Raising a lower bound one operator at a time: 4 electrons in 4 orbitals of BeB⁻ at 3.60 Å

BeB⁻, with its nuclei 3.60 Å apart along z. We keep 4 electrons in 4 localized ROHF/cc-pVDZ orbitals of the triplet, and freeze the other 6. Filled in the mean field: 1 = s(Be). Half filled: 2 = px(B), 3 = py(B). Empty: 4 = px(Be).

Let a_p and b_p remove an up and a down electron from orbital p, and E_pq = a_p†a_q + b_p†b_q. Then H = Σ h_pq E_pq + ½ Σ (pq|rs) (E_pq E_rs − δ_qr E_ps) is defined by these rounded integrals, with h_pq = h_qp and (pq|rs) = (qp|rs) = (rs|pq). Any others are set to zero. That can drop small repulsion integrals, apart from their mean field, which we add to h. With that and the rounding, this H is only a model of the active space. Energies are in millihartree.
h11 = −787, h22 = −607, h33 = −607, h44 = −648, h24 = −10
(11|11) = 340, (11|22) = 141, (11|33) = 141, (11|44) = 332, (22|22) = 366, (22|33) = 330, (22|44) = 154, (33|33) = 366, (33|44) = 151, (44|44) = 352
(12|12) = 2, (13|13) = 2, (14|14) = 70, (23|23) = 18, (24|24) = 15
(11|24) = 28, (22|24) = −45, (33|24) = −39, (44|24) = 29
(12|14) = 11, (23|34) = −3

E₀ is the lowest energy of this finite-basis H for 4 electrons with total spin 1. ⟨H⟩ is linear in the moments γ_pq = ⟨E_pq⟩ and Γ(pq|rs) = ⟨E_pq E_rs⟩ − δ_qr γ_ps, the spin-free one- and two-electron reduced density matrices (RDMs). As H is real, we can take the state to be real, with γ_pq = γ_qp and Γ(pq|rs) = Γ(rs|pq) = Γ(qp|sr). Minimizing ⟨H⟩ over all values of the moments that meet a chosen set of necessary conditions is a semidefinite program, and gives a lower bound (the variational 2-RDM method, or bootstrap).

Our operators are the excitations E_pq, the triplet excitations M_pq = √6 b_p†a_q, the singlet pairs S_pq = b_q a_p + b_p a_q, the triplet pairs T_pq = √6 a_q a_p, the hole pairs S† and T†, and c_p = √2 a_p and c†. The square roots only clear fractions. Averaging a state over all directions of its spin leaves γ and Γ unchanged, so we always do so, for trial states too. Then γ and Γ determine the averages of our operators' products. Normal ordering gives
⟨E_pq†E_rs⟩ = δ_pr γ_qs + Γ(qp|rs)
⟨M_pq†M_rs⟩ = 3δ_pr γ_qs − Γ(qp|rs) − 2Γ(qs|rp)
⟨S_pq†S_rs⟩ = Γ(pr|qs) + Γ(ps|qr)
⟨T_pq†T_rs⟩ = Γ(pr|qs) − Γ(ps|qr)
For holes, add 2δ_pq w_rs + 2δ_rs w_pq − δ_ps w_rq − δ_rq w_ps to each Γ(pq|rs), where w = δ − γ.

The N-representability conditions that we impose are:
- Sum rules, two for the number of electrons and one for the total spin: R = Σ γ_pp − 4, R_pq = Σ_r Γ(pq|rr) − 3γ_pq and V = Σ Γ(pq|qp) + 4 are zero.
- Box bounds: 0 ≤ γ_pp ≤ 2, 0 ≤ Γ(pp|qq) ≤ 4, and any other γ is within ±1 and Γ within ±2.
- ⟨A†A⟩ ≥ 0 for each single operator A above.
- The square O†O has ⟨O†O⟩ ≥ 0 for every real combination O of the operators in a chosen basis, so that their moment matrix ⟨A†B⟩ is positive semidefinite. It has a block for each type of operator, and the constant 1 counts as type E. Complete blocks give the P (S, T), Q (S†, T†) and G (E, M) conditions.

This H is small enough to diagonalize, so we do that first. To make a trial state, we take the main kets of the exact lowest state, and optimize and round their amplitudes. This trial state, which we don't normalize, gives an upper bound. In its kets, pq creates the singlet pair a_p†b_q† + a_q†b_p†, pp creates a_p†b_p†, and a lone p creates a_p†.
ψ = 50|11 2 3⟩ − 11|44 2 3⟩ − 2|22 3 4⟩
Its energy is U ≈ −1591.428, and its correlation energy, counted from its first ket, is 15.4. The orbitals hold 1.90, 1.00, 1.00 and 0.09 electrons, each rounded separately. By the gap we mean U minus the lower bound, and by a gain or loss a rise or fall of the lower bound. We also solve with complete blocks beforehand, and use that bound and E₀ to judge our progress and decide when to stop.

We start with the operators that act only within orbitals {1, 4} or {2, 3}:
Complete blocks: c, c†
Block E: 1, E11, E14, E22, E23, E32, E33, E41, E44
Block M: M11, M14, M22, M23, M32, M33, M41, M44
Block S: all but S12, S13, S24 and S34
Block S†: all but S12†, S13†, S24† and S34†
Block T: T14, T23
Block T†: T14†, T23†
The bound is then −2267.

At each step we look for single operators or small groups that would rule out the current minimizer, and shortlist them, mainly by cheap estimates that use ψ. We try each candidate by solving again, and keep the one that raises the bound most per operator. Those that we show or work through are picked afterwards: the winner, and a sample that favours large gains and violations. Choices are made before rounding, and ties or very near ties are broken arbitrarily. Gains, losses and computed bounds follow from the rounded gaps, so a very small gain or loss shows as zero. Moments, matrix entries, weights and other diagnostics are each rounded from unrounded values, so they can disagree in the last digits, or show as zero when small. Numbers are computed in floating point unless they are called proved. Proved bounds are rounded outwards, and the windows between them come from the printed numbers, as do percentages. By the minimizer we mean the optimal moments, taken near their analytic centre if they aren't unique.

The dual solution is a certificate: it writes ⟨H⟩ as the bound plus nonnegative terms, such as weighted squares. A term's slack is its value in ψ, so the slacks add up to the gap and show where the bound, or ψ, falls short. In a tight certificate, an operator's square can therefore have a large weight only if the operator nearly annihilates ψ. A certificate's split into squares isn't unique, so squares that we quote in different places can come from different splits.

Step 1. The gap is 676. We try 18 candidates, and show 9.
Slack in each block or other part of the certificate, leaving out any that rounds to zero: box bounds 674, single operators 1, S† 1.
Terms with most slack, taking at most one from each block: 97(2 − Γ(22|24)) has 193; 85(2 − Γ(24|33)) has 169.
(a) The minimizer has Γ(24|44) = −2 (0.01 in ψ; coefficient 58 in ⟨H⟩, counting every term with this moment), γ44 = 0.10, Γ(24|42) = −0.10 and Γ(44|44) = 0.09. For O = E24 + E44,
⟨O†O⟩ = [γ44 + Γ(24|42)] + [γ44 + Γ(44|44)] + 2Γ(24|44) = 0.00 + 0.19 − 4.00 = −3.81, against 0.25 in ψ.
Adding E24 would constrain Γ(22|24), Γ(24|33), Γ(24|44) and Γ(11|24), whose box-bound terms have slack 193 + 169 + 103 + 99 = 564. It gains 530.
(b) The minimizer has Γ(12|41) = −2 (0.00 in ψ; coefficient 22 in ⟨H⟩), Γ(11|24) = −2 (0.00 in ψ; coefficient 56 in ⟨H⟩), γ11 = 1.91, Γ(11|11) = 1.90 and Γ(22|44) = 0.10. For O = M11 − M24,
⟨O†O⟩ = [3γ11 − 3Γ(11|11)] + [3γ44 − 2Γ(22|44) − Γ(24|42)] + 2[Γ(11|24) + 2Γ(12|41)] = 0.03 + 0.20 − 12.00 = −11.77, against 0.1 in ψ.
Adding M24 would constrain Γ(22|24), Γ(24|33), Γ(24|44), Γ(11|24) and 2 more, whose box-bound terms have slack 193 + 169 + 103 + 99 + 56 = 620. It gains 298.
(c) The minimizer has Γ(12|14) = −2 (−0.04 in ψ; coefficient 22 in ⟨H⟩), Γ(11|22) = 1.90, Γ(11|44) = 0.02, Γ(12|21) = −1.00 and Γ(14|41) = −0.01. For O = M14 − 0.8 M21,
⟨O†O⟩ = [3γ44 − 2Γ(11|44) − Γ(14|41)] + 0.64[3γ11 − 2Γ(11|22) − Γ(12|21)] + 4.8Γ(12|14) = 0.27 + 1.88 − 9.60 = −7.45, against 1.9 in ψ.
Adding M21 would constrain Γ(11|24), Γ(12|41) and Γ(12|14), whose box-bound terms have slack 99 + 44 + 43 = 186. It gains 79.
Gains from other candidates: E12 → 78; E42 → 482; M42 → 308; S24 → 347; S24† → 279; S34† → 23.
We keep E24, which moves an electron from px(Be) to px(B). Since E24 takes an electron from the nearly empty px(Be), it nearly annihilates ψ, and its square averages to only 0.046 there. The new certificate has E24 in the square of E44 + 0.99 E11 + 0.57 E24 − 2.04 + …, with weight 119.

In tables, O combines the new operators, and perhaps some already in the basis, so that its square has a negative average at the minimizer.

Step 2. The gap is 146.0. We try 20 candidates, and show 6.
The off-diagonal moments that lower the minimizer's energy most, relative to ψ, are Γ(11|24) = −1.28 (0.00 in ψ; coefficient 56 in ⟨H⟩), Γ(22|24) = 0.61 (0.01 in ψ; coefficient −90 in ⟨H⟩), Γ(12|41) = −2 (0.00 in ψ; coefficient 22 in ⟨H⟩) and Γ(12|14) = −2 (−0.04 in ψ; coefficient 22 in ⟨H⟩).
The minimizer has γ24 = −0.62 (0.01 in ψ; coefficient −20 in ⟨H⟩), Γ(24|44) = −0.55 (0.01 in ψ; coefficient 58 in ⟨H⟩), Γ(22|24) = 0.61 (0.01 in ψ; coefficient −90 in ⟨H⟩), γ22 = 0.57, γ44 = 0.67, Γ(22|22) = 0, Γ(22|44) = 0.29, Γ(24|42) = 0.29 and Γ(44|44) = 0.06. For O = E42 + E44 − 0.7 E22,
⟨O†O⟩ = [γ22 + Γ(24|42)] + [γ44 + Γ(44|44)] + 0.49[γ22 + Γ(22|22)] + 2[γ24 + Γ(24|44)] − 1.4Γ(22|24) − 1.4Γ(22|44) = 0.86 + 0.73 + 0.28 − 2.34 − 0.85 − 0.41 = −1.73, against 1.5 in ψ.
Adding E42 gains 28.0.
Other candidates:
add | O | ⟨O†O⟩ | in ψ | gain
E12 | E12 + E14 | −5.1 | 0.16 | 96.8
M24 | M11 − 0.9 M24 | −8.4 | 0.11 | 78.9
M42 | M11 − 0.9 M42 | −8.7 | 2.3 | 64.1
S24 | S33 − 0.9 S24 | −6.7 | 0.04 | 73.5
S24† | S33† − 0.9 S24† | −5.9 | 0.77 | 71.5
We keep E12, which moves an electron from px(B) to s(Be). Since E12 puts an electron into the nearly full s(Be), it nearly annihilates ψ, and its square averages to only 0.049 there. The new certificate has E12 in the square of E12 + 0.47 E14 + 0.47 E41, with weight 23, and its cross terms with E12 supply all of the coefficient 22 of Γ(12|41) in ⟨H⟩.

Step 3. The gap is 49.2. We try 17 candidates, and show 8.
Slack by part: box bounds 24.0, single operators 2.7, E 10.2, S 0.6, S† 3.2, c 8.5.
The minimizer has Γ(23|43) = 2 (0.00 in ψ; coefficient −6 in ⟨H⟩), γ22 = 0.53, γ33 = 0.99, Γ(22|33) = 0.49, Γ(23|32) = −0.49, Γ(33|44) = 0.70 and Γ(34|43) = −0.69. For O = M32 + 0.9 M43,
⟨O†O⟩ = [3γ22 − 2Γ(22|33) − Γ(23|32)] + 0.81[3γ33 − 2Γ(33|44) − Γ(34|43)] − 5.4Γ(23|43) = 1.10 + 1.83 − 10.80 = −7.87, against 4.3 in ψ.
Adding M43 would constrain Γ(23|34) and Γ(23|43), whose box-bound terms have slack 12.0 + 12.0 = 24.0. It gains 8.9.
Other candidates:
add | O | ⟨O†O⟩ | in ψ | gain
E34 | E34 − 0.9 E23 | −3.2 | 0.05 | 20.1
E42 | E42 + 0.9 E44 − 0.7 E22 | −1.8 | 1.5 | 12.2
E43 | E32 − 0.9 E43 | −3.3 | 0.77 | 21.6
M34 | M34 + 0.9 M23 | −7.4 | 1.8 | 18.5
S24 | S33 − 0.9 S24 | −6.7 | 0.04 | 30.1
S24† | S33† − 0.8 S24† | −5.5 | 0.61 | 23.1
T12 | T12 + 0.9 T14 | −1.0 | 2.9 | 2.4
We keep S24, which takes a singlet pair from px(B) and px(Be).

Step 4. The gap is 19.08. We try 17 candidates, and show 9.
Slack by part: box bounds 12.0, single operators 1.4, E 4.4, M 0.1, S 1.0, S† 0.2.
Terms with most slack: 6.0(2 − Γ(23|34)) has 12.0.
(a) The minimizer has Γ(23|34) = 2 (0.00 in ψ; coefficient −6 in ⟨H⟩), Γ(22|33) = 0.98, Γ(23|32) = −0.98, Γ(24|33) = 0.21, Γ(33|44) = 0.12 and Γ(34|43) = −0.12. For O = S23 − S34,
⟨O†O⟩ = [Γ(22|33) + Γ(23|32)] + [Γ(33|44) + Γ(34|43)] − 2[Γ(23|34) + Γ(24|33)] = 0.00 + 0.00 − 4.42 = −4.42, against 0.03 in ψ.
Adding S34 would constrain Γ(23|34), whose box-bound term has slack 12.0. It gains 12.91.
(b) For O = T34 − 0.6 T23,
⟨O†O⟩ = [Γ(33|44) − Γ(34|43)] + 0.36[Γ(22|33) − Γ(23|32)] − 1.2[Γ(23|34) − Γ(24|33)] = 0.24 + 0.71 − 2.15 = −1.20, against 0.87 in ψ.
Adding T34 would constrain Γ(23|34), whose box-bound term has slack 12.0. It gains 5.81.
(c) The minimizer has γ33 = 0.98, γ44 = 0.13, Γ(22|44) = 0.13, Γ(24|42) = 0.03 and Γ(33|33) = 0. For O = M24 + 0.7 M33,
⟨O†O⟩ = [3γ44 − 2Γ(22|44) − Γ(24|42)] + 0.49[3γ33 − 3Γ(33|33)] − 1.4[2Γ(23|34) + Γ(24|33)] = 0.10 + 1.44 − 5.89 = −4.35, against 1.6 in ψ.
Adding M24 would constrain Γ(23|34), whose box-bound term has slack 12.0. It gains 10.77.
Gains from other candidates: E21 → 1.62; E34 → 12.51; E43 → 11.32; M34 → 6.22; M42 → 5.16; S34† → 11.29.
We keep S34, which takes a singlet pair from py(B) and px(Be). The new certificate has S34 in the square of S34 − 0.47 S23, with weight 6.4, and its cross terms with S34 supply all of the coefficient −6 of Γ(23|34) in ⟨H⟩.

If a square averages to −v at the minimizer, forcing it up to zero should raise the bound by about kv²/2, where k is its stiffness. A new operator often gains more than that, since it allows other squares too. One extra solve gives the stiffness of every square: 1/k = gᵀ(∇²Φ)⁻¹g, where g is the gradient of that average with respect to the independent moments, and Φ = −μ Σ log det is the interior-point solver's barrier, summed over the blocks and scalar inequalities, at the central path's point with μ = gap/200. These estimates can be a poor guide, so we leave them out at steps where box bounds account for much of the gap, and out of a step's table, or its set of worked examples, if that has an estimate far above the gap.

Step 5. The gap is 6.17. We try 10 candidates, and show 6.
Slack by part: single operators 1.0, E 3.7, M 0.1, S 1.2, S† 0.2.
Terms with most slack: the square of E12 + 0.72 E14 + 0.38 E41 with weight 15 has 2.0; the square of S44 + 0.4 S24 − 0.38 S22 + 0.32 S11 + … with weight 24 has 0.9.
(a) The minimizer has Γ(24|44) = 0.092 (0.01 in ψ; coefficient 58 in ⟨H⟩), γ44 = 0.145, Γ(22|44) = 0.14, Γ(24|42) = 0.02 and Γ(44|44) = 0.11. For O = M44 + 0.9 M24,
⟨O†O⟩ = [3γ44 − 3Γ(44|44)] + 0.81[3γ44 − 2Γ(22|44) − Γ(24|42)] − 5.4Γ(24|44) = 0.11 + 0.11 − 0.50 = −0.28, against 0.071 in ψ.
Adding M24 would give the enlarged matrix the lowest eigenvalue −0.17, whose eigenvector's square has stiffness 5.3, which suggests a gain of 0.08. It gains 0.23.
(b) The minimizer has Γ(12|14) = −0.38 (−0.04 in ψ; coefficient 22 in ⟨H⟩), γ11 = 1.884, γ22 = 0.99 and Γ(11|11) = 1.88. For O = S11† + 0.6 S24†,
⟨O†O⟩ = [4 − 4γ11 + 2Γ(11|11)] + 0.36[2 − γ22 − γ44 + Γ(22|44) + Γ(24|42)] + 2.4Γ(12|14) = 0.22 + 0.37 − 0.91 = −0.32, against 0.44 in ψ.
Adding S24† would give eigenvalue −0.38 and stiffness 7.6, so we expect 0.55. It gains 1.49.
(c) The minimizer has γ24 = 0.05 (0.01 in ψ; coefficient −20 in ⟨H⟩) and γ44 = 0.15 (0.09 in ψ). For A = T14† and B = T12†,
⟨A†A⟩ = 6 − 3γ11 − 3γ44 + Γ(11|44) − Γ(14|41) = 0
⟨A†B⟩ = −3γ24 + Γ(11|24) − Γ(12|41) = −0.22, ⟨B†B⟩ = 6 − 3γ11 − 3γ22 + Γ(11|22) − Γ(12|21) = 0.16
So O = A + 0.7B has ⟨O†O⟩ = −0.23, against 0.037 in ψ.
Adding T12† would give eigenvalue −0.16 and stiffness 95, so we expect 1.2. It gains 2.19.
Gains from other candidates: E21 → 0.91; M12 → 0.18; M21 → 0.73.
We keep T12†, which puts a triplet pair into s(Be) and px(B). The new certificate has T12† in the square of T14† + 0.37 T12†, with weight 21, and its cross terms with T12† supply 15 of the coefficient 56 of Γ(11|24) in ⟨H⟩.

Step 6. The gap is 3.98. We try 7 candidates, and show 5.
Slack by part: single operators 0.79, E 2.27, S 0.53, S† 0.29, T† 0.10.
The minimizer has Γ(11|24) = −0.33 (0.00 in ψ; coefficient 56 in ⟨H⟩) and γ44 = 0.27 (0.09 in ψ). For A = S14† and B = S12†,
⟨A†A⟩ = 2 − γ11 − γ44 + Γ(11|44) + Γ(14|41) = 0
⟨A†B⟩ = −γ24 + Γ(11|24) + Γ(12|41) = −0.13, ⟨B†B⟩ = 2 − γ11 − γ22 + Γ(11|22) + Γ(12|21) = 0.11
So O = A + 0.7B has ⟨O†O⟩ = −0.13, against 0.012 in ψ.
Adding S12† would give eigenvalue −0.085 and stiffness 190, so we expect 0.69. It gains 1.99.
Other candidates:
add | lowest eigenvector of the enlarged matrix | eigenvalue −v | eigenvector's square in ψ | k | kv²/2 | gain
E21 | 0.8 E14 + 0.5 E12 + 0.2 E41 + 0.08 E21 | −0.0054 | 0.020 | 1800 | 0.03 | 0.08
E34 | 0.9 E34 + 0.5 E32 + … | −0.049 | 0.042 | 72 | 0.09 | 0.11
E42 | 0.5 E22 − 0.5 E11 + 0.4 E33 − 0.2 E42 + … | −0.044 | 0.044 | 110 | 0.11 | 0.48
M12, M21 | 0.7 M14 − 0.7 M12 − 0.1 M41 − 0.07 M21 | −0.033 | 0.070 | 49 | 0.03 | 0.02
We keep S12†, which puts a singlet pair into s(Be) and px(B). The new certificate has S12† in the square of S14† + 0.23 S12†, with weight 99, and its cross terms with S12† supply 46 of the coefficient 56 of Γ(11|24) in ⟨H⟩.

Step 7. The gap is 1.987. We try 10 candidates, and show 7.
Slack by part: single operators 0.17, E 0.53, M 0.15, S 0.70, S† 0.21, T† 0.23.
Terms with most slack: the square of S44 + 0.51 S24 + 0.27 S11 − 0.05 S22 + … with weight 40 has 0.7; the square of E11 + 0.92 E44 + 0.23 E24 − 2 + … with weight 122 has 0.35.
The minimizer has Γ(12|14) = −0.20 (−0.04 in ψ; coefficient 22 in ⟨H⟩) and Γ(11|11) = 1.86 (1.90 in ψ). For A = S11†, B = S24† and C = S44†,
⟨A†A⟩ = 4 − 4γ11 + 2Γ(11|11) = 0.17
⟨A†B⟩ = 2Γ(12|14) = −0.39, ⟨B†B⟩ = 2 − γ22 − γ44 + Γ(22|44) + Γ(24|42) = 1.08
⟨A†C⟩ = 2Γ(14|14) = −0.79, ⟨B†C⟩ = −2γ24 + 2Γ(24|44) = −0.30, ⟨C†C⟩ = 4 − 4γ44 + 2Γ(44|44) = 3.73
So O = A + 0.4B + 0.2C has ⟨O†O⟩ = −0.18, against 0.10 in ψ.
Adding S24† would give eigenvalue −0.20 and stiffness 11, so we expect 0.22. It gains 0.916.
Other candidates:
add | eigenvector | −v | in ψ | k | kv²/2 | gain
E21 | 0.9 E14 + 0.2 E21 + 0.2 E41 + 0.06 E12 | −0.040 | 0.032 | 220 | 0.18 | 0.293
E42 | 0.7 E22 − 0.5 E11 − 0.4 E44 + 0.1 E42 + … | −0.010 | 0.011 | 230 | 0.012 | 0.050
M21 | M14 − 0.2 M21 − 0.2 M41 | −0.089 | 0.094 | 30 | 0.12 | 0.147
M42 | M44 − 0.2 M42 − 0.1 M11 + 0.1 M22 + … | −0.064 | 0.11 | 13 | 0.027 | 0.083
S12 | S14 − 0.2 S12 | −0.011 | 0.022 | 110 | 0.007 | 0.009
S34† | S23† + 0.2 S34† | −0.015 | 0.025 | 100 | 0.011 | 0.016
We keep S24†, which puts a singlet pair into px(B) and px(Be).

With 7 operators added, the bound is −1592.499 and the gap is 1.071. We stop here, because little is left to gain in this way.

To judge what completing one block would gain, we can add up kv²/2 over the negative eigenvectors that it would have at the last minimizer:
block | lowest eigenvalue | Σ kv²/2 | gain
E | −0.012 | 0.038 | 0.113
M | −0.054 | 0.050 | 0.092
S | 0 | 0 | 0.000
S† | 0 | 0 | 0.000
T | 0.032 | 0 | 0.000
T† | 0 | 0 | 0.000
Completing every block, which gives all of P, Q and G, would leave a gap of 0.826. Adding the T1 and T2 conditions as well, ⟨O†O + OO†⟩ ≥ 0 for every cubic O, would leave 0.036.

To see which of the first 6 choices still matter, we take each out of the final basis in turn:
operators | gain when added | loss if removed now
E24 | 530 | 37.1
E12 | 96.8 | 0.099
S24 | 30.1 | 13.89
S34 | 12.91 | 12.60
T12† | 2.19 | 0.796
S12† | 1.99 | 2.77

For a proof in whole numbers, we take the conditions that we chose, and leave out operators or split blocks wherever that loses little. We then search for whole numbers near their sum-of-squares certificate for 40⟨H⟩, by lattice reduction and simulated annealing, having found nothing good enough for 20⟨H⟩. Each Gram matrix Z below is given by its lower triangle. It is positive semidefinite, since in Gaussian elimination no pivot is negative, and a zero pivot has only zeros beside it, and so Σ Z_AB ⟨A†B⟩ ≥ 0.

1: 19338
E11: −9648 4824
E44: −9084 4544 4282
E24: −2850 1428 1346 424
E22: −42 0 −4 −6 42
Pivots: 19338, 10, 1.4, 0.35, 0

E14: 264
E12: −130 76
E41: 56 −28 12
Pivots: 264, 12, 0.11

S44: 1502
S22: 152 608
S33: −5 180 384
S24: 606 −176 −61 342
S11: 355 32 0 145 84
Pivots: 1502, 593, 329, 1.9, 0.05

S23: 892
S34: −120 172
Pivots: 892, 156

S11†: 1342
S44†: 317 75
S22†: −12 −2 9
S33†: 20 5 0 9
S24†: 89 21 −1 1 6
Pivots: 1342, 0.12, 3.1, 7.1, 0.08

S14†: 3994
S12†: 851 238
Pivots: 3994, 57

T14†: 1298
T12†: 281 62
Pivots: 1298, 1.2

Single squares, with |O|² = O†O: 252|S13†|²
Sum rules: −5458 R − 790 R11 + 6130 R22 − 2880 R24 + 6178 R33 − 310 R44 − 86 V
Subtract the averages of all these from 40⟨H⟩. For example, these coefficients of 40⟨H⟩ split as follows:
Γ(12|14): 880 = −56 (E) + 580 (S) + 356 (S†)
Γ(12|21): 80 = 76 (E) + 238 (S†) − 62 (T†) − 172 (sum rules)
Γ(13|31): 80 = 252 (single squares) − 172 (sum rules)
Γ(14|14): 2800 = 112 (E) + 1420 (S) + 1268 (S†)
Γ(22|24): −3600 = −12 (E) − 704 (S) − 4 (S†) − 2880 (sum rules)
Γ(23|32): 720 = 892 (S) − 172 (sum rules)
Γ(24|33): −3120 = −240 (S) − 2880 (sum rules)
Γ(24|42): 600 = 424 (E) + 342 (S) + 6 (S†) − 172 (sum rules)
Γ(24|44): 2320 = 2692 (E) + 2424 (S) + 84 (S†) − 2880 (sum rules)
The remainder is −63706 + 442Γ(33|33), which by the box bounds is at least −63706.
So E₀ ≥ −63706/40. The computed bound was −1592.499, so this shorter proof gives up 0.151.

With the trial state, we have proved −1592.650 ≤ E₀ ≤ −1591.428, a window of 1.222, or 7.9% of ψ's correlation energy. Our earlier diagonalization gave E₀ ≈ −1591.465, so the lower bound is off by 1.185 and the upper by 0.037.